Ising model on the checkerboard lattice, with J₁, J₂, W and h

The infinite checkerboard lattice consists of the integer points (x, y) with x + y odd, with metric R² = x² + y². Only symmetries that also keep the grid of points with x and y both even count. Each site has a spin σ = ±1, and H = Σ J σᵢσⱼ + Σ W σᵢσⱼσₖ − Σ h σᵢ, counting each pair once, with couplings labelled by symmetry class. W acts on every image of the straight row (0,−1), (1,0), (2,1) (2 per site).

class | R² | example | pairs per site
1 | 2 | (1,0) to (0,1) | 2
2 | 4 | (−1,0) to (1,0) | 1

Bound the ground-state energy per site, E₀, for (J₁, J₂, W, h) = (2, 2, 1, 6), (4, 2, −1, 15), (5, 5, 1, 1), (−3, 2, 1, 1) and (3, −1, 1, 16).

With spatial averages M = ⟨σ⟩, C = ⟨σᵢσⱼ⟩ and T = ⟨σᵢσⱼσₖ⟩, the energy per site is E = 2J₁C₁ + J₂C₂ + 2WT − hM. An inequality that holds in every state of a small cluster can be averaged over all the cluster's symmetry images. That makes it a linear constraint on these moments in any configuration, periodic or not. Below, a, b, c, … are the values on a cluster's sites, in order, and brackets give the classes of their pairs. Each step adds a constraint that the last optimum violates, and minimizes E again. The steps were picked from a wider search, with the final certificate known.

For (2, 2, 1, 6), E = −6M + 4C₁ + 2C₂ + 2T. Term by term, E ≥ −14 at the moments (M, C₁, C₂, T) = (1, −1, −1, −1).
On the pair a (1,0), b (0,1) [in class 1], L₁ = ⟨(1−a)(1−b)⟩ = 1 − 2M + C₁ ≥ 0. It was −2 at the last optimum; now linear programming gives E ≥ −8 at (0, −1, −1, −1).
On the right triangle a (−1,0), b (1,0), c (0,1) [ac, bc in class 1; ab in 2], ⟨(a+b+c)²⟩ = 3 + 4C₁ + 2C₂ ≥ 1, as the sum is odd, so L₂ = 1 + 2C₁ + C₂ ≥ 0. It was −2; now E ≥ −7 at (1/2, 0, −1, −1).
On (−1,0), (1,0) [in class 2], L₃ = ⟨(1−a)(1−b)⟩ = 1 − 2M + C₂ ≥ 0. It was −1; now E ≥ −6 at (1/3, −1/3, −1/3, −1).
On the square a (0,−1), b (−1,0), c (1,0), d (0,1) [ab, ac, bd, cd in 1; ad, bc in 2], ⟨(a+b+c+d−1)²⟩ = 5 − 8M + 8C₁ + 4C₂ ≥ 1, so L₄ = 1 − 2M + 2C₁ + C₂ ≥ 0. It was −2/3; now E ≥ −5 at (1/2, 0, 0, −1).
On (0,−1), (1,0), (2,1), add these lines, whose means follow the arrows:
  −(a + c) → −2M
  −(ab + bc) → −2C₁
  2abc → 2T
Over 2³ states the least sum is −2, so L₅ = 1 − M − C₁ + T ≥ 0. It was −1/2; now E ≥ −14/3 at (1/3, −1/3, 1/3, −1).
The certificate is E + 14/3 = (2/3)L₁ + 2L₄ + (2/3)L₅ + (4/3)(1 + T), in which no term is negative. From above, a search of periodic cells suggests σ = −1 only where y ≡ 0 mod 3 (6-site cell). Per cell 8 of 12 and 2 of 6 pairs are antiparallel, which matches the optimum, so E₀ = −14/3.
Relative to the ordering energy (a uniformly random configuration’s energy minus this one’s), 14/3, the gap went 200%, 71%, 50%, 29%, 7.1%, 0, and dropping one constraint reopens it to 7.1% (L₁), 29% (L₄) or 7.1% (L₅). For general couplings the multipliers are (2J₁ − 4J₂ + h)/3 on L₁, J₂ on L₄, (2J₂ + h − 4J₁)/3 on L₅ and (4J₁ − 2J₂ + 6W − h)/3 on (1 + T). Varying J₂ alone, the proof holds for 1 ≤ J₂ ≤ 5/2.

For (4, 2, −1, 15), E = −15M + 8C₁ + 2C₂ − 2T. With L₁ to L₅, E ≥ −19/2 at (1/2, 0, 0, 1).
On the sites of L₅, add:
  −(a + c) → −2M
  ab + bc → 2C₁
  −2abc → −2T
Over 2³ states the least sum is −2, so L₆ = 1 − M + C₁ − T ≥ 0. It was −1/2; now E ≥ −17/2 at (1/2, 0, 0, 1/2).
The certificate is E + 17/2 = (9/2)L₁ + (5/4)L₃ + (3/4)L₄ + 2L₆. Take σ = −1 only at (1,0), with periods (2,2), (2,−2) (4-site √2×√2 cell). Per cell 4 of 8 and 2 of 4 pairs are antiparallel, which matches the optimum, so E₀ = −17/2.
Relative to the ordering energy, 17/2, the gap went 12%, 0, and dropping one constraint reopens it to 53% (L₁), 29% (L₃), 5.9% (L₄) or 12% (L₆). As C₂ = −L₁ + (1/2)L₃ + (1/2)L₄, any configuration within ε of E₀ has −(2/9)ε ≤ C₂ ≤ (2/3)ε.

For (5, 5, 1, 1), E = −M + 10C₁ + 5C₂ + 2T. With L₁ to L₆, E ≥ −7 at (0, −1, 1, −1).
On the sites of L₅, add:
  a + c → 2M
  ab + bc → 2C₁
  2abc → 2T
Over 2³ states the least sum is −2, so L₇ = 1 + M + C₁ + T ≥ 0. It was −1, but (0, 0, −1, −1) still reaches −7.
On a (2,−1), b (−1,0), c (1,0), d (0,1), e (1,2), add:
  −(b + c) → −2M
  ac + bd + cd → 3C₁
  2bc → 2C₂
  ab − ae → 0, in a further class 4, with R² = 10
  acd + bde → 2T
Over 2⁵ states the least sum is −3, so L₈ = 3 − 2M + 3C₁ + 2C₂ + 2T ≥ 0. It was −1; now E ≥ −19/3 at (0, −1/3, −1/3, −2/3).
On a (0,−1), b (−1,0), c (1,0), d (0,1), e (2,1), f (1,2), add:
  ab + ac + bd + cd + ef → 5C₁
  ad + bc → 2C₂
  ace + bdf → 2T
Over 2⁶ states the least sum is −3, so L₉ = 3 + 5C₁ + 2C₂ + 2T ≥ 0. It was −2/3; now E ≥ −6 at (0, 0, −1, −1/2).
The certificate is E + 6 = 3L₂ + (1/2)L₈ + (1/2)L₉. Take σ = −1 only where 2x + y ≡ 0, 1, 2, 5 mod 8 (8-site cell). Per cell 8 of 16 and 8 of 8 pairs are antiparallel, which matches the optimum, so E₀ = −6.
Relative to the ordering energy, 6, the gap went 17%, 17%, 5.6%, 0, and dropping one constraint reopens it to 40% (L₂) or 5.6% (L₉). Dropping just L₈ costs nothing. The simpler choice of σ = −1 only where x ≡ 1 mod 2 (2-site cell) has moments (0, −1, 1, 0), so the certificate's nonzero term is L₈ = 2, and it lies (1/2)·2 = 1 above the lower bound.

For (−3, 2, 1, 1), E = −M − 6C₁ + 2C₂ + 2T. With L₁ to L₉, E ≥ −9 at (−1, 1, −1, −1).
On the sites of L₂, (a+b−c)² ≥ 1 gives L₁₀ = 1 − 2C₁ + C₂ ≥ 0. It was −2; now E ≥ −5 at (−1, 1, 1, −1).
The certificate is E + 5 = L₅ + 2L₁₀ + (1 − C₁) + (1 + T). Take σ = −1 everywhere. Per cell 0 of 4 and 0 of 2 pairs are antiparallel, which matches the optimum, so E₀ = −5.
Relative to the ordering energy, 5, the gap went 80%, 0, and dropping one constraint reopens it to 40% (L₅) or 80% (L₁₀). For general couplings the multipliers are h on L₅, J₂ on L₁₀, −2J₁ − 2J₂ − h on (1 − C₁) and 2W − h on (1 + T). Varying h alone, the proof holds for 0 ≤ h ≤ 2. Above 2 the structure is beaten by σ = +1 everywhere, with moments (1, 1, 1, 1).

For (3, −1, 1, 16), E = −16M + 6C₁ − C₂ + 2T. With L₁ to L₁₀, E ≥ −31/3 at (1/3, −1/3, 1, −1).
On a (−1,0), b (1,0), c (0,1), d (2,1), e (1,2), add:
  −(d + e) − 2c → −4M
  bd + ce + de → 3C₁
  −2ab → −2C₂
  cd − be → 0, in a further class 2′, with R² = 4
  2ace → 2T
Over 2⁵ states the least sum is −5, so L₁₁ = 5 − 4M + 3C₁ − 2C₂ + 2T ≥ 0. It was −4/3; now E ≥ −10 at (1/2, 0, 1, −1/2).
The certificate is E + 10 = (27/4)L₁ + (3/2)L₅ + (1/4)L₁₁ + (1/2)(1 − C₂). Take σ = −1 only where y ≡ 0 mod 4 (4-site cell). Per cell 4 of 8 and 0 of 4 pairs are antiparallel, which matches the optimum, so E₀ = −10.
Relative to the ordering energy, 10, the gap went 3.3%, 0, and dropping one constraint reopens it to 54% (L₁), 30% (L₅) or 3.3% (L₁₁). The simpler choice of σ = +1 everywhere has moments (1, 1, 1, 1), so the certificate's nonzero term is L₁₁ = 4, and it lies (1/4)·4 = 1 above the lower bound.

The searches whose results were kept took 0.6 s.